Ground-state energy of soft matter on a line with the flat-topped repulsion exp(−(r/1.4)⁶)

Identical classical particles lie on a line at mean density 1, with the pair energy v(r) = exp(−(r/1.4)⁶). They may coincide. Bound e₀, the infimum of the energy per particle e over all periodic configurations, with any cell and any number of particles in it.

Bounds are rounded outwards (lower ones down, upper ones up) after allowing for numerical error, which can move even a round value. Unless stated otherwise, gaps come from the printed bounds, and shares of the gap are rounded so that they add up.

Poisson summation gives, for any smooth and rapidly falling radial h,
e = [ĥ(0) − h(0)]/2 + ½ Σ n (v − h)(r) + ½ Σ m ĥ(k),
where n is the mean number of partners at distance r, m ≥ 0 is the Bragg intensity at |k| > 0 (1 for each reciprocal vector of a lattice), and transforms use exp(−2πik·x). The first term is Cohn and Kumar's bound if h ≤ v and ĥ ≥ 0. Numerically v̂(0) = 2.598, and v̂ dips to −0.40 at k = 0.53, so h = v isn't allowed. The evenly spaced crystal has its first Bragg shell at 1.000, and putting that at the dip would take (1.000/0.53) = 1.9 particles per site.

The best trial crystal from a wider scan, and four of its rivals, with each pair on a site costing v(0) = 1. Both v and e use the unrounded r, and e covers all shells, with the tail bounded.
crystal | per site | first three r (n) on other sites | v(r) | e, at most
evenly spaced | 2 | 2 (4), 4 (4), 6 (4) | 0.000203, <10⁻¹², <10⁻¹² | 0.5005
evenly spaced | 1 | 1 (2), 2 (2), 3 (2) | 0.876, 0.000203, <10⁻¹² | 0.876
evenly spaced | 3 | 3 (6), 6 (6), 9 (6) | <10⁻¹², <10⁻¹², <10⁻¹² | 1.001
evenly spaced | 4 | 4 (8), 8 (8), 12 (8) | <10⁻¹², <10⁻¹², <10⁻¹² | 1.51
evenly spaced | 5 | 5 (10), 10 (10), 15 (10) | <10⁻¹², <10⁻¹², <10⁻¹² | 2.01
Thick alternating slabs of two crystals do better: evenly spaced with 2 per site (volume 0.9 per particle, e ≤ 0.52184) and evenly spaced with 1 per site (volume 1.66 per particle, e ≤ 0.06211). The lever rule gives them 33/38 and 5/38 of the particles, so e₀ ≤ 0.4614.

A certificate of degree 3. With x = 0.3πr² and y = πk²/0.3, the transform takes x, x², x³ times e⁻ˣ to 0.5 − y, 0.75 − 3y + y², 1.875 − 11.25y + 7.5y² − y³ times 0.3^(−1/2) e⁻ʸ. So
h = (0.999 + 0.118x + 0.119x² − 0.0808x³) e⁻ˣ has
ĥ = 0.3^(−1/2) (0.99575 + 0.434y − 0.487y² + 0.0808y³) e⁻ʸ.
Interval arithmetic proves h ≤ v and ĥ ≥ 0. It's nearly tight at r = 0 (v = 1.000, h = 0.9990), r = 1.74 (v = 0.02508, h = 0.02464) and k = 0.58 (ĥ = 0.00072). With ĥ(0) = 1.8180 it gives e₀ ≥ 0.409.

Higher degrees, verified in the same way, with the best of five widths. Gaps are relative to the upper bound. The shells (uncertified) are the first with a weight over 0.001 in the relaxed optimum, the cheapest n, m ≥ 0 that obey Poisson's formula to that degree. No configuration need have them.
degree | x/πr² | r (n) | k (m) | lower bound | gap | seconds (for that width)
3 | 0.3 | 0 (0.74), 1.745 (3.52) | 0.577 (2.03) | 0.4113 | 11% | 0.04
7 | 0.3 | 0 (0.75), 1.746 (3.49), 3.493 (3.49) | 0.573 (2), 1.146 (2) | 0.4135 | 10% | 0.06
Degrees 15, 27 and 41 gave no better verified bound. So 0.4135 ≤ e₀ ≤ 0.4614.

The gap, from unrounded values, shell by shell in the best trial state (within a slab, m is multiplied by its density):
crystal, per site | shell | n or m | share of gap
evenly spaced, 2 | r = 0 | 1 | under 0.1%
evenly spaced, 2 | r = 1.8 | 4 | 9.6%
evenly spaced, 2 | k = 0.556 | 2.22 | 2.6%
evenly spaced, 2 | k = 1.111 | 2.22 | under 0.1%
evenly spaced, 1 | r = 1.66 | 2 | 2.7%
evenly spaced, 1 | r = 3.32 | 2 | 0.1%
evenly spaced, 1 | k = 0.602 | 1.2 | 0.5%
evenly spaced, 1 | k = 1.205 | 1.2 | under 0.1%
The density difference between the slabs, which is intensity near k = 0, supplies 84.4%. Farther shells supply 0.1%.

The last h also proves e₀ ≥ 0.9135ρ − 0.5 at every density ρ. If no two particles are closer than r₀, h ≤ v is only needed beyond it, and degree 41 gives e ≥ 0.4234 for r₀ = 0.1, e ≥ 0.4509 for r₀ = 0.2 and e ≥ 0.4911 for r₀ = 0.3. So no configuration that keeps all particles 0.3 apart can reach e₀.

The relaxed optimum ignores that particles are indivisible. Its shells, unrounded, give the count X in a random interval of length 1.7 the variance 0.079, but an integer with that mean has at least 0.21. Averaging (X − 1)(X − 2) ≥ 0 gives Yamada's condition Σ n γ(r) ≥ 1.4, where γ is the overlap of two such windows, which ends at r = 1.7. So h + λγ ≤ v adds 0.7λ to the bound. With λ ≈ 0.34 and a new h of degree 7, 0.4255 ≤ e₀ ≤ 0.4614, which closes 25% of the gap. The first shells move to r (n) = 0 (0.82), 1.823 (3.65), 3.646 (3.65).